Building a superpotential for a rounded exponential well in two dimensions, one function at a time

In the continuum in two dimensions, H = −∇² + V(r) (ħ = 1, mass ½), with V(r) = −4(1 + r)e^(−r). Bound the lowest level E with m = 0 and with |m| = 1 by factorizing H. Errors are relative to the binding energy.

Bounds are rounded outwards (lower ones down, upper ones up). Errors come from the printed numbers, unless stated otherwise.

For m = 0 and any φ(r), let A = d/dr − 1/(2r) + φ. On reduced radial functions H = A†A + L, where L = V + φ′ + φ/r − φ², so E ≥ inf L (Barta), as A†A ≥ 0. If the solution of Au = 0 has a finite norm and energy, it gives the upper bound ⟨L⟩. Maximizing inf L is a convex problem. Of 27 candidate terms, each step adds the one that does best and can be rounded and proved in interval arithmetic, with near ties going to the shorter formula. A few of the others, picked by rank, are compared with it, using unrounded and uncertified optima. The tables give each step's bounds, L at a few radii, and the time to round and prove the lower bound. Errors are measured from the middle of the node count's interval.

1. Alone, r/(4 + r²) leaves an error of 6.5%. Using r e^(−0.2r) instead would make it 1.2 times as large, and using r e^(−0.25r²) instead would make it 1.6 times as large. With φ = 3.6r/(4 + r²), L = 7.2/(4 + r²) − 4e^(−r) − 4r e^(−r) − 20.16r²/(4 + r²)² ≥ −2.32, tightest at r ≈ 1.1. Here u = √r (4 + r²)^(−1.8).
2. Adding r e^(−0.2r) removes 96% of the error. That gain would be 82% as large with r/(25 + r²), under 1% with 1/√r and under 1% with a constant. With φ = 0.88r/(4 + r²) + 0.732r e^(−0.2r), L = 1.464e^(−0.2r) − 0.1464r e^(−0.2r) − 0.535824r²e^(−0.4r) + 1.76/(4 + r²) − 1.28832r²e^(−0.2r)/(4 + r²) − 4e^(−r) − 4r e^(−r) − 2.5344r²/(4 + r²)² ≥ −2.1841, tightest at r ≈ 0.88.
3. Adding r/√(0.04 + r²) removes 74% of the error. That gain would be 96% as large with r e^(−2r), under 1% with 1/√r and under 1% with a constant. With φ = 0.912r/(4 + r²) + 0.7319r e^(−0.2r) − 0.0079r/√(0.04 + r²), φ′ = −0.912(2 + r)(r − 2)/(4 + r²)² + 0.14638(5 − r)e^(−0.2r) − 0.0395/(1 + 25r²)^(3/2) and L ≥ −2.1796, tightest at r ≈ 0.13 and 1.0.
4. Adding r e^(−0.04r²) removes 46% of the error. That gain would be 63% as large with r/(25 + r²). With φ = 0.95r/(4 + r²) + 0.68r e^(−0.2r) − 0.0059r/√(0.04 + r²) + 0.0353r e^(−0.04r²), φ′ = −0.95(2 + r)(r − 2)/(4 + r²)² + 0.136(5 − r)e^(−0.2r) − 0.0295/(1 + 25r²)^(3/2) + 0.001412(25 − 2r²)e^(−0.04r²) and L ≥ −2.17889, tightest at r ≈ 0.42, 1.3 and 3.1.
5. Adding r/√(25 + r²) removes 55% of the error. That gain would be 98% as large with r e^(−0.5r). With φ = 0.8r/(4 + r²) + 0.78r e^(−0.2r) − 0.00885r/√(0.04 + r²) + 0.041r e^(−0.04r²) − 0.2778r/√(25 + r²), φ′ = −0.8(2 + r)(r − 2)/(4 + r²)² + 0.156(5 − r)e^(−0.2r) − 0.04425/(1 + 25r²)^(3/2) + 0.00164(25 − 2r²)e^(−0.04r²) − 6.945/(25 + r²)^(3/2) and L ≥ −2.17843, tightest at r ≈ 0.12, 0.56, 1.4 and 2.6.

A validated node count gives −2.178053 < E < −2.178052.
step | lower | error | upper | error | L(0.08) | L(0.47) | L(0.98) | L(1.7) | L(3) | time
1 | −2.32 | 6.5% | −2.119 | 2.7% | −2.20 | −2.22 | −2.31 | −2.16 | −1.32 | 20 ms
2 | −2.1841 | 0.28% | u ∉ L² | – | −2.1257 | −2.1789 | −2.1838 | −2.1761 | −2.1757 | 40 ms
3 | −2.1796 | 0.071% | u ∉ L² | – | −2.1779 | −2.1795 | −2.1795 | −2.1753 | −2.1751 | 0.1 s
4 | −2.17889 | 0.038% | u ∉ L² | – | −2.17246 | −2.17883 | −2.17816 | −2.17790 | −2.17870 | 0.1 s
5 | −2.17843 | 0.017% | u ∉ L² | – | −2.17714 | −2.17832 | −2.17815 | −2.17814 | −2.17654 | 0.1 s

Refitting without one term multiplies the final unrounded error by 15 (r/(4 + r²)), 15 (r e^(−0.2r)), 4.3 (r/√(0.04 + r²)), 3.5 (r e^(−0.04r²)) and 2.2 (r/√(25 + r²)). At step 4 the dual optimum (uncertified), the lowest-energy distribution that these terms can't rule out, puts probabilities 0.356, 0.594 and 0.050 at r ≈ 0.385, 1.32 and 3.20. Its ⟨r⟩ ≈ 1.08 and ⟨V⟩ ≈ −2.85 compare with the true 1.08 and −2.85.

For |m| = 1, L = V + φ′ + 3φ/r − φ².

1. Alone, r/√(1 + r²) leaves an error of 19%. Using r/(4 + r²) instead would make it 1.2 times as large, and using r e^(−0.5r) instead would make it 1.2 times as large. With φ = 1.03r/√(1 + r²), L = 4.12/√(1 + r²) − 1.0609r²/(1 + r²) − 1.03r²/(1 + r²)^(3/2) − 4e^(−r) − 4r e^(−r) ≥ −1.076, tightest at r ≈ 1.5 and ∞. Here u = r^(3/2) exp(−1.03√(1 + r²)).
2. Adding r e^(−0.04r²) removes 87% of the error. That gain would be 73% as large with r e^(−0.2r). With φ = 0.54r/√(1 + r²) + 0.312r e^(−0.04r²), L = 2.16/√(1 + r²) + 1.248e^(−0.04r²) − 0.02496r²e^(−0.04r²) − 0.2916r²/(1 + r²) − 0.33696r²e^(−0.04r²)/√(1 + r²) − 0.097344r²e^(−0.08r²) − 0.54r²/(1 + r²)^(3/2) − 4e^(−r) − 4r e^(−r) ≥ −0.923, tightest at r ≈ 1.4 and 3.6. Here u = r^(3/2) exp(3.9e^(−0.04r²) − 0.54√(1 + r²)).
3. Adding r e^(−r²) removes 85% of the error. That gain would be 80% as large with r/(4 + r²). With φ = 0.61r/√(1 + r²) + 0.2752r e^(−0.04r²) − 0.096r e^(−r²), φ′ = 0.61/(1 + r²)^(3/2) + 0.011008(25 − 2r²)e^(−0.04r²) + 0.096(2r² − 1)e^(−r²) and L ≥ −0.9039, tightest at r ≈ 0.94, 1.8 and 3.4.

A validated node count gives −0.900509 < E < −0.900508.
step | lower | error | upper | error | L(0.4) | L(1.1) | L(1.9) | L(2.8) | L(5) | time
1 | −1.076 | 19% | −0.885 | 1.7% | −0.207 | −0.985 | −1.023 | −0.787 | −0.568 | 10 ms
2 | −0.923 | 2.5% | −0.90013 | 0.042% | −0.687 | −0.910 | −0.906 | −0.905 | −0.828 | 40 ms
3 | −0.9039 | 0.38% | −0.90026 | 0.028% | −0.8691 | −0.9030 | −0.9037 | −0.9007 | −0.8153 | 80 ms

At step 2 the dual optimum (uncertified), the lowest-energy distribution that these terms can't rule out, puts probabilities 0.6888 and 0.3112 at r ≈ 1.354 and 3.584. Its ⟨r⟩ ≈ 2.05 and ⟨V⟩ ≈ −1.83 compare with the true 1.97 and −1.82.

These factorizations alone put the excitation energy between 1.215 and 1.279.